Positive operators on three qubits: is AB + BA ≥ 0?

X, Y, Z are Pauli matrices, and a string is a product of them. Show that A and B are nonnegative, and decide whether AB + BA ≥ 0, as it would be for numbers.
  (a) A = 8 + 3X₁X₃ + 3X₁Z₃ + 4X₂Z₃; B = 4 + 3Z₂ + Z₂Z₃
  (b) A = 4 + 2X₁X₃ − X₁Z₃ − 2X₂Z₃; B = 6 + 4Z₂ + 2Z₂Z₃
  (c) A = 5 + 2X₁X₃ + X₁Z₃ + 2X₂Z₃; B = 6 + 3Z₂ + 3Z₂Z₃
  (d) A = 7 + 4X₁X₃ − 3X₁Z₃ − X₂Z₃; B = 4 + 3Z₂ − Z₂Z₃

Bounds are rounded outwards (lower ones down, upper ones up).

(a) A sum Σ aP of mutually anticommuting strings squares to Σ a², so it is at least −√(Σ a²). Splitting the terms into such groups,
  3X₁X₃ + 4X₂Z₃ ≥ −√(9 + 16) = −5
  3X₁Z₃ ≥ −3
and A ≥ 0. Likewise
  3Z₂ + Z₂Z₃ ≥ −4 (term by term)
and B ≥ 0. If A and B commuted, that would settle it. But AB − BA = −6iX₁Z₂Y₃ − 24iY₂Z₃ − 8iY₂.

Anticommuting pairs drop out of the symmetric product: AB + BA = 64 + 18X₁Z₂X₃ + 24X₁X₃ + 18X₁Z₂Z₃ + 6X₁Z₂ + 24X₁Z₃ + 32X₂Z₃ + 48Z₂ + 16Z₂Z₃. The question is whether M = AB + BA = 64 + 2H is nonnegative, where H = 9X₁Z₂X₃ + 12X₁X₃ + 9X₁Z₂Z₃ + 3X₁Z₂ + 12X₁Z₃ + 16X₂Z₃ + 24Z₂ + 8Z₂Z₃.

Take the state (unnormalized, with Z = 1 on ↑):
  3|↑↑↑⟩ + |↑↑↓⟩ − 7|↑↓↑⟩ − 3|↓↑↑⟩ − |↓↑↓⟩ + 7|↓↓↑⟩ on sites 1, 2 and 3, with ⟨Z₂⟩ = −39/59, ⟨X₁Z₂⟩ = 39/59, ⟨X₁X₃⟩ = ⟨X₁Z₂X₃⟩ = −6/59, ⟨X₁Z₃⟩ = −57/59, ⟨X₂Z₃⟩ = −42/59, ⟨Z₂Z₃⟩ = −41/59, ⟨X₁Z₂Z₃⟩ = 41/59
This gives ⟨H⟩ = 9·(−6/59) + 12·(−6/59) + 9·(41/59) + 3·(39/59) + 12·(−57/59) + 16·(−42/59) + 24·(−39/59) + 8·(−41/59) = −2260/59 ≤ −38.3050. Then ⟨M⟩ = 64 + 2·(−2260/59) = −744/59 ≤ −12.6101, so the inequality is false. M's least eigenvalue (uncertified) is about −12.810.

(b) Grouping the terms,
  2X₁X₃ − 2X₂Z₃ ≥ −√(4 + 4) = −2√2
  −X₁Z₃ ≥ −1
and A ≥ 3 − 2√2 ≥ 0.17. Likewise
  4Z₂ + 2Z₂Z₃ ≥ −6 (term by term)
and B ≥ 0. But AB − BA = −8iX₁Z₂Y₃ + 16iY₂Z₃ + 8iY₂.

Now AB + BA = 48 + 16X₁Z₂X₃ + 24X₁X₃ − 8X₁Z₂Z₃ − 4X₁Z₂ − 12X₁Z₃ − 24X₂Z₃ + 32Z₂ + 16Z₂Z₃. The question is whether M = AB + BA = 48 + 4H is nonnegative, where H = 4X₁Z₂X₃ + 6X₁X₃ − 2X₁Z₂Z₃ − X₁Z₂ − 3X₁Z₃ − 6X₂Z₃ + 8Z₂ + 4Z₂Z₃.

Take the state:
  2|↑↑↑⟩ − |↑↑↓⟩ + 5|↑↓↑⟩ + 2|↓↑↑⟩ − |↓↑↓⟩ + 5|↓↓↑⟩ on sites 1, 2 and 3, with ⟨Z₂⟩ = ⟨X₁Z₂⟩ = −2/3, ⟨X₁X₃⟩ = ⟨X₁Z₂X₃⟩ = −2/15, ⟨X₁Z₃⟩ = 14/15, ⟨X₂Z₃⟩ = 2/3, ⟨Z₂Z₃⟩ = ⟨X₁Z₂Z₃⟩ = −11/15
This gives ⟨H⟩ = 4·(−2/15) + 6·(−2/15) − 2·(−11/15) + 2/3 − 3·(14/15) − 6·(2/3) + 8·(−2/3) + 4·(−11/15) = −214/15 ≤ −14.2666. Then ⟨M⟩ = 48 + 4·(−214/15) = −136/15 ≤ −9.0666, so the inequality is false. M's least eigenvalue is about −9.442.

(c) Grouping the terms,
  2X₁X₃ + 2X₂Z₃ ≥ −√(4 + 4) = −2√2
  X₁Z₃ ≥ −1
and A ≥ 4 − 2√2 ≥ 1.17. Likewise
  3Z₂ + 3Z₂Z₃ ≥ −6 (term by term)
and B ≥ 0. But AB − BA = −12iX₁Z₂Y₃ − 12iY₂Z₃ − 12iY₂.

Now AB + BA = 60 + 12X₁Z₂X₃ + 24X₁X₃ + 6X₁Z₂Z₃ + 6X₁Z₂ + 12X₁Z₃ + 24X₂Z₃ + 30Z₂ + 30Z₂Z₃. The question is whether M = AB + BA = 60 + 6H is nonnegative, where H = 2X₁Z₂X₃ + 4X₁X₃ + X₁Z₂Z₃ + X₁Z₂ + 2X₁Z₃ + 4X₂Z₃ + 5Z₂ + 5Z₂Z₃.

Take these blocks side by side:
  |↑⟩ − |↓⟩ on site 1, with ⟨X₁⟩ = −1
  |↑⟩ − 4|↓⟩ on site 2, with ⟨X₂⟩ = −8/17, ⟨Z₂⟩ = −15/17
  6|↑⟩ + |↓⟩ on site 3, with ⟨X₃⟩ = 12/37, ⟨Z₃⟩ = 35/37
A term's mean is the product of its parts' means in the blocks. This gives ⟨H⟩ = 2·(−1)·(−15/17)·(12/37) + 4·(−1)·(12/37) + (−1)·(−15/17)·(35/37) + (−1)·(−15/17) + 2·(−1)·(35/37) + 4·(−8/17)·(35/37) + 5·(−15/17) + 5·(−15/17)·(35/37) = −7086/629 ≤ −11.2655. Then ⟨M⟩ = 60 + 6·(−7086/629) = −4776/629 ≤ −7.5930, so the inequality is false. M's least eigenvalue is about −7.730.

(d) Grouping the terms,
  4X₁X₃ − 3X₁Z₃ ≥ −√(16 + 9) = −5
  −X₂Z₃ ≥ −1
and A ≥ 1. Likewise
  3Z₂ − Z₂Z₃ ≥ −4 (term by term)
and B ≥ 0. But AB − BA = 8iX₁Z₂Y₃ + 6iY₂Z₃ − 2iY₂.

Now AB + BA = 56 + 24X₁Z₂X₃ + 32X₁X₃ − 18X₁Z₂Z₃ + 6X₁Z₂ − 24X₁Z₃ − 8X₂Z₃ + 42Z₂ − 14Z₂Z₃. The question is whether M = AB + BA = 56 + 2H is nonnegative, where H = 12X₁Z₂X₃ + 16X₁X₃ − 9X₁Z₂Z₃ + 3X₁Z₂ − 12X₁Z₃ − 4X₂Z₃ + 21Z₂ − 7Z₂Z₃.

Take the state:
  |↑↓↑⟩ − 2|↑↓↓⟩ + |↓↓↑⟩ − 2|↓↓↓⟩ on sites 1, 2 and 3, with ⟨Z₂⟩ = ⟨X₁Z₂⟩ = −1, ⟨X₁X₃⟩ = −4/5, ⟨X₁Z₃⟩ = −3/5, ⟨X₂Z₃⟩ = 0, ⟨Z₂Z₃⟩ = ⟨X₁Z₂Z₃⟩ = 3/5, ⟨X₁Z₂X₃⟩ = 4/5
This gives ⟨H⟩ = 12·(4/5) + 16·(−4/5) − 9·(3/5) + 3·(−1) − 12·(−3/5) + 21·(−1) − 7·(3/5) = −148/5 = −29.6. Then ⟨M⟩ = 56 + 2·(−29.6) = −3.2, so the inequality is false. M's least eigenvalue is about −3.656.